Critical couplings of the tail 1/r⁵ − 1/r⁶ outside a hard core, from Birman–Schwinger traces

In the continuum in three dimensions, H = −∇² − g v(r) (ħ = 1, mass ½), with v(r) = 1/r⁵ − 1/r⁶ outside a hard core at r = 1, where the wavefunction vanishes. Bound states with ℓ = 0 appear at couplings g₁ < g₂ < …. Bound the first two from the sums Tₙ = Σⱼ gⱼ⁻ⁿ, then repeat for ℓ = 1 and for ℓ = 2.

Bounds are rounded outwards (lower ones down, upper ones up). Percentages come from the printed numbers.

At zero energy the decaying radial function is f/r, with f″ = −g v f and f(∞) = 1. It fits the core when the Jost function D(g) = f(1) vanishes. In f = Σ(−g)ⁿfₙ, with f₀ = 1, the step from v fₙ to fₙ₊₁ turns r^(−p) into r^(2−p)/((p − 2)(p − 1)). With D = Σ(−g)ⁿdₙ:

v f₀ = 1/r⁵ − 1/r⁶
f₁ = 1/(12r³) − 1/(20r⁴)
d₁ = 1/12 − 1/20 = 1/30 ≈ 0.03333333
v f₁ = 1/(12r⁸) − 2/(15r⁹) + 1/(20r¹⁰)
f₂ = 1/(504r⁶) − 1/(420r⁷) + 1/(1440r⁸)
d₂ = 1/504 − 1/420 + 1/1440 = 1/3360 ≈ 0.0002976190
v f₂ = 1/(504r¹¹) − 11/(2520r¹²) + 31/(10080r¹³) − 1/(1440r¹⁴)
f₃ = 1/(45360r⁹) − 1/(25200r¹⁰) + 31/(1330560r¹¹) − 1/(224640r¹²)
d₃ = 1/45360 − 1/25200 + 31/1330560 − 1/224640 = 157/129729600 ≈ 1.210210×10⁻⁶
d₄ ≈ 2.803045×10⁻⁹, d₅ ≈ 4.187000×10⁻¹², d₆ ≈ 4.365705×10⁻¹⁵

Decimals are shown rounded, and later steps use unrounded values. D is the determinant Π(1 − g/gⱼ) of a positive kernel, so T₁ = d₁, T₂ = d₁T₁ − 2d₂, and so on by Newton's identities:

T₂ = 1/900 − 1/1680 = 13/25200 ≈ 0.00051587302
T₃ = 13/756000 − 1/100800 + 157/43243200 = 131/12012000 ≈ 0.000010905761
T₄ = 131/360360000 − 13/84672000 + 157/3891888000 − 20771/1852538688000 ≈ 2.3911986×10⁻⁷
T₅ ≈ 5.2767146×10⁻⁹, T₆ ≈ 1.1658947×10⁻¹⁰

Positivity means Tₙ^(−1/n) < g₁ < Tₙ₋₁/Tₙ. By Bonferroni's inequalities, the first zero of D cut off at order n is a lower bound for odd n and an upper one for even n. A validated node count gives 45.2442052 < g₁ < 45.2442053, and brackets give each printed bound's relative error, from the middle of that interval.

n | Tₙ^(−1/n) | Tₙ₋₁/Tₙ | zero at order n
1 | 30.0 (34%) | none | 30.0 (34%)
2 | 44.0 (2.7%) | 64.7 (43%) | none
3 | 45.09 (0.34%) | 47.4 (4.8%) | 44.45 (1.8%)
4 | 45.221 (0.051%) | 45.61 (0.81%) | 45.304 (0.13%)
5 | 45.2404 (0.0084%) | 45.317 (0.16%) | 45.2413 (0.0064%)
6 | 45.24356 (0.0014%) | 45.259 (0.033%) | 45.244304 (0.00022%)

Four traces also define a 2×2 Ritz problem, (T₁ − gT₂)(T₃ − gT₄) = (T₂ − gT₃)², or g² − 530.4856g + 22036.96 = 0. Its roots G₁ ≈ 45.432 and G₂ ≈ 485.05 give g₁ ≤ 45.44, 1.9 times closer than T₃/T₄, and g₂ ≤ 486. Taking G₂⁻⁴ ≈ 1.81×10⁻¹¹ out of T₄ raises that trace's bound from 45.22161 to g₁ ≥ 45.22247, which removes 3.8% of its error. Taking G₁⁻² ≈ 0.00048448 out of T₂ gives g₂ ≥ 178, which is 18% below the node count's g₂ ≈ 215.77.

For ℓ = 1, the divisor is (p − 2)(p + 1):
v f₀ = 1/r⁵ − 1/r⁶
f₁ = 1/(18r³) − 1/(28r⁴)
d₁ = 1/18 − 1/28 = 5/252 ≈ 0.01984127
v f₁ = 1/(18r⁸) − 23/(252r⁹) + 1/(28r¹⁰)
f₂ = 1/(972r⁶) − 23/(17640r⁷) + 1/(2464r⁸)
d₂ = 1/972 − 23/17640 + 1/2464 = 2741/20956320 ≈ 0.0001307959
d₃ ≈ 4.296892×10⁻⁷, d₄ ≈ 8.446867×10⁻¹⁰
T₂ = 25/63504 − 2741/10478160 = 173/1309770 ≈ 0.0001320843
T₃ = 173/66012408 − 2741/1056198528 + 4867403/3775909737600 ≈ 1.314631×10⁻⁶
T₄ ≈ 2.608395×10⁻⁸ − 1.727607×10⁻⁸ + 8.525580×10⁻⁹ − 3.378747×10⁻⁹ ≈ 1.395471×10⁻⁸
Then g² − 898.1635g + 75148.08 = 0, so 92.01 ≤ g₁ ≤ 93.4 and, from T₂, 239 ≤ g₂ ≤ 805.

For ℓ = 2, the divisor is (p − 2)(p + 3):
v f₀ = 1/r⁵ − 1/r⁶
f₁ = 1/(24r³) − 1/(36r⁴)
d₁ = 1/24 − 1/36 = 1/72 ≈ 0.01388889
v f₁ = 1/(24r⁸) − 5/(72r⁹) + 1/(36r¹⁰)
f₂ = 1/(1584r⁶) − 5/(6048r⁷) + 1/(3744r⁸)
d₂ = 1/1584 − 5/6048 + 1/3744 = 31/432432 ≈ 0.00007168757
v f₂ = 1/(1584r¹¹) − 97/(66528r¹²) + 43/(39312r¹³) − 1/(3744r¹⁴)
f₃ = 1/(199584r⁹) − 97/(9979200r¹⁰) + 43/(6918912r¹¹) − 1/(763776r¹²)
d₃ = 1/199584 − 97/9979200 + 43/6918912 − 1/763776 = 157/801964800 ≈ 1.957692×10⁻⁷
d₄ = 719/2166045235200
T₂ = 1/5184 − 31/216216 = 257/5189184 ≈ 0.00004952609
T₃ = 257/373621248 − 31/31135104 + 157/267321600 ≈ 2.795092×10⁻⁷
T₄ ≈ 3.8820727×10⁻⁹ − 3.5504052×10⁻⁹ + 2.7190165×10⁻⁹ − 1.3277654×10⁻⁹ ≈ 1.722919×10⁻⁹
Then g² − 1400.112g + 198394.9 = 0, so 155.22 ≤ g₁ ≤ 160.0 and, from T₂, 309 ≤ g₂ ≤ 1241.

In these two cases node counts give g₁ ≈ 92.201 and 156.02, and g₂ ≈ 308.23 and 418.29, so g₂/g₁ goes from 4.77 to 3.34 and 2.68. Bargmann's 1/T₁ now falls short of g₁ by 45% and 54%, and T₂^(−1/2) by 5.6% and 8.9%. Since 160.0 < 178, the first ℓ = 2 level binds before the second ℓ = 0 level.